Choosing moments to bound the energy of an eight-site piece of the triangular lattice in the Hubbard model

The sites, with one orbital each, lie on a triangular grid:

 1   2   3   4   5
   6           7   8

The 10 nearest-neighbour bonds are 1–2–3–4–5, 7–8, 1–6, 2–6, 4–7, 5–7 and 5–8. The Hamiltonian is H = −t Σ hᵢⱼ + U Σ nᵢ↑nᵢ↓, where hᵢⱼ = Σσ (c†ᵢσ cⱼσ + h.c.) hops along a bond. Here t = −1 and U = 8, so energies are in units of |t|.

E₀ is the lowest energy of this finite lattice model with seven electrons. Which of 10 families of constraints raise a lower bound on it most?

Bounds are rounded outwards (lower ones down, upper ones up), and in the table of candidates, shares between 1.5% and 2% are rounded down. Unless stated otherwise, gaps and percentages come from the printed numbers.

The one-electron levels are −1.934, −1.320, −1 (twice), −0.350, 0.775, 2.159 and 2.671, so seven free electrons leave an open shell, with three in the two orbitals at −1, at a total of −9.51. With the interaction, the best determinant found, with Sᶻ = 3/2, gives E₀ ≤ −3.5681, and a Lanczos vector of spin 1/2 over 3920 determinants gives E₀ ≤ −4.2989. Their difference, 0.7308, serves as the correlation energy.

A ground state chosen with total Sᶻ = ½ makes the matrix ⟨A†B⟩ positive semidefinite for A, B in any list of operators, and has ⟨A†(Σnᵢ − 7)⟩ = ⟨A†(Sᶻ − ½)⟩ = 0, so the least ⟨H⟩ under these conditions is a lower bound. The first list has 1, cᵢσ, nᵢ, nᵢ↑nᵢ↓, cᵢ↑cᵢ↓, the spins Sᵢ and their adjoints. Averaging over the four permutations of the sites that preserve H leaves 233 unknown moments, and the bound is −9.5064. No state has the optimal moments found. They make site 2 empty, single and double with probabilities p₀ = 0.000, p₁ = 1.000 and p₂ = 0.000, for which Cauchy–Schwarz limits √(⟨h₁₂⟩² + ⟨h₂₃⟩² + ⟨h₂₆⟩²) to √(8p₁)(√p₀ + √p₂) = 0.00, yet they have √(0.801² + 1.448² + 0.801²) = 1.84.

At site 2 the equations of motion are
  [c₂↑, H] = c₁↑ + c₃↑ + c₆↑ + 8n₂↓c₂↑,
  [n₂↓c₂↑, H] = 8n₂↓c₂↑ + (n₂↓c₁↑ − S⁻₂c₁↓ + c†₁↓c₂↑c₂↓) + (n₂↓c₃↑ − S⁻₂c₃↓ + c†₃↓c₂↑c₂↓) + (n₂↓c₆↑ − S⁻₂c₆↓ + c†₆↓c₂↑c₂↓).
They suggest some of these 10 candidates, each taken together with adjoints, spin-rotated images and i ↔ j:
- Hubbard operators: nᵢ↓cᵢ↑ on the 8 sites
- bond hops: c†ᵢσ cⱼσ′ on the 10 bonds
- bond pairs: cᵢσ cⱼσ′ on the 10 bonds
- spin-dressed electrons: Sᶻᵢcⱼ↑ + S⁻ᵢcⱼ↓ on the 10 bonds
- pair-dressed holes: c†ⱼ↓cᵢ↑cᵢ↓ on the 10 bonds
- spin-3/2 operators: S⁺ᵢcⱼ↓ on the 10 bonds
- distant pair dressings: c†ₖ↓cᵢ↑cᵢ↓ on the 6 pairs i, k two bonds apart
- two-site density matrices: ρ ⪰ 0 on the 10 bonds
- three-site density matrices: ρ ⪰ 0 on the 10 connected triples
- stationarity conditions: ⟨[H, A†B]⟩ = 0, true of any eigenstate, for A and B of the form cᵢ↑ or nᵢ↓cᵢ↑

Each round tries every candidate left. The table gives the share of the remaining gap that it closes, and the best is kept. A row ends when its family is kept. We stop after six rounds. Figures for sets whose bounds aren't printed use unrounded values.

candidate | round 1 | round 2 | round 3 | round 4 | round 5 | round 6
Hubbard operators | 64% | 38%
bond hops | 69% | 28% | 8% | 0.2% | 0.1% | 1%
bond pairs | 41% | 29% | 10% | 1% | 0.4% | 0.5%
spin-dressed electrons | 0% | 20% | 34%
pair-dressed holes | 32% | 1.6% | 10% | 10%
spin-3/2 operators | 0.1% | 6% | 2% | 4% | 4% | 3%
distant pair dressings | 6% | 0% | 3% | 5% | 8%
two-site density matrices | 44% | 0% | 0% | 0% | 0% | 0%
three-site density matrices | 84%
stationarity conditions | 0% | 14% | 10% | 4% | 3% | 4%

round | added | moments | largest block | seconds for the kept set | E₀ ≥ | gap/correlation energy
1 | three-site density matrices | 1243 | 17 | 1.7 | −5.1088 | 111%
2 | Hubbard operators | 1279 | 17 | 1.9 | −4.7980 | 68%
3 | spin-dressed electrons | 1489 | 24 | 2.8 | −4.6306 | 45%
4 | pair-dressed holes | 1868 | 36 | 3.4 | −4.5971 | 41%
5 | distant pair dressings | 2279 | 44 | 6.4 | −4.5728 | 37%
6 | stationarity conditions | 2323 | 44 | 7.2 | −4.5624 | 36%

The spin-dressed electrons work together with the three-site density matrices: they raise the bound by under 0.001 in round 1, but by 0.164 in round 2. Once the three-site density matrices are in, the gain from bond hops falls from 3.607 to 0.225. Leaving one family out of the final set multiplies its gap by 1.84 (three-site density matrices), 1.74 (Hubbard operators), 1.56 (spin-dressed electrons), 1.16 (pair-dressed holes), 1.10 (distant pair dressings) and 1.04 (stationarity conditions).

Here are some uncertified moments of the optima found, beside the symmetry-averaged trial state's.

moment | round 1 | round 2 | round 6 | trial state
⟨n₁⟩ | 0.869 | 0.921 | 0.912 | 0.859
⟨n₂⟩ | 0.867 | 0.913 | 0.867 | 0.841
⟨n₃⟩ | 0.845 | 0.872 | 0.863 | 0.820
⟨n₄⟩ | 0.868 | 0.825 | 0.828 | 0.848
⟨n₅⟩ | 0.897 | 0.838 | 0.855 | 0.902
⟨n₁↑n₁↓⟩ | 0.012 | 0.017 | 0.019 | 0.008
⟨n₂↑n₂↓⟩ | 0.055 | 0.049 | 0.036 | 0.045
⟨n₃↑n₃↓⟩ | 0.039 | 0.032 | 0.031 | 0.026
⟨n₄↑n₄↓⟩ | 0.053 | 0.038 | 0.034 | 0.039
⟨n₅↑n₅↓⟩ | 0.033 | 0.020 | 0.019 | 0.022
⟨h₁₂⟩ | −0.743 | −0.628 | −0.537 | −0.689
⟨h₁₆⟩ | −0.308 | −0.381 | −0.531 | −0.282
⟨h₂₃⟩ | −1.010 | −0.878 | −0.878 | −0.849
⟨h₃₄⟩ | −1.037 | −0.910 | −0.835 | −0.766
⟨h₄₅⟩ | −0.814 | −0.712 | −0.650 | −0.641
⟨S₁·S₂⟩ | −0.217 | −0.207 | −0.112 | −0.198
⟨S₁·S₆⟩ | 0.136 | −0.032 | −0.164 | 0.172
⟨S₂·S₃⟩ | −0.330 | −0.339 | −0.339 | −0.248
⟨S₃·S₄⟩ | −0.340 | −0.307 | −0.270 | −0.191

The mean occupations per one-electron orbital, each rounded on its own, are:

level | round 1 | round 2 | round 6 | trial state
−1.934 | 1.910 | 1.731 | 1.634 | 1.634
−1.320 | 1.739 | 1.539 | 1.494 | 1.545
−1.000 | 1.037 | 1.061 | 1.097 | 1.000
−0.350 | 0.673 | 0.895 | 0.850 | 0.935
0.775 | 0.226 | 0.238 | 0.314 | 0.317
2.159 | 0.239 | 0.247 | 0.299 | 0.277
2.671 | 0.140 | 0.230 | 0.216 | 0.291

With the multipliers checked in interval arithmetic, the families kept give −4.5624 ≤ E₀ ≤ −4.2989. For other values of U, here is the bracket with the first list and Hubbard operators, and the share of it that one more family closes.

U | −8 | −2 | 1 | 2 | 4 | 16
E₀ ≤ | −28.442 | −13.161 | −8.155 | −7.083 | −5.643 | −3.420
E₀ ≥ | −29.895 | −13.760 | −8.411 | −7.768 | −6.963 | −5.607
bond hops | 20% | 42% | 56% | 42% | 32% | 16%
bond pairs | 0% | 0% | 5% | 4% | 3% | 0.3%
spin-dressed electrons | 21% | 32% | 81% | 74% | 68% | 67%
pair-dressed holes | 28% | 23% | 30% | 16% | 8% | 3%
spin-3/2 operators | 4% | 2% | 5% | 3% | 1% | 1%
distant pair dressings | 11% | 8% | 4% | 3% | 3% | 2%
two-site density matrices | 36% | 27% | 32% | 32% | 37% | 68%
three-site density matrices | 72% | 62% | 74% | 72% | 68% | 82%
stationarity conditions | 3% | 3% | 1% | 1% | 1% | 2%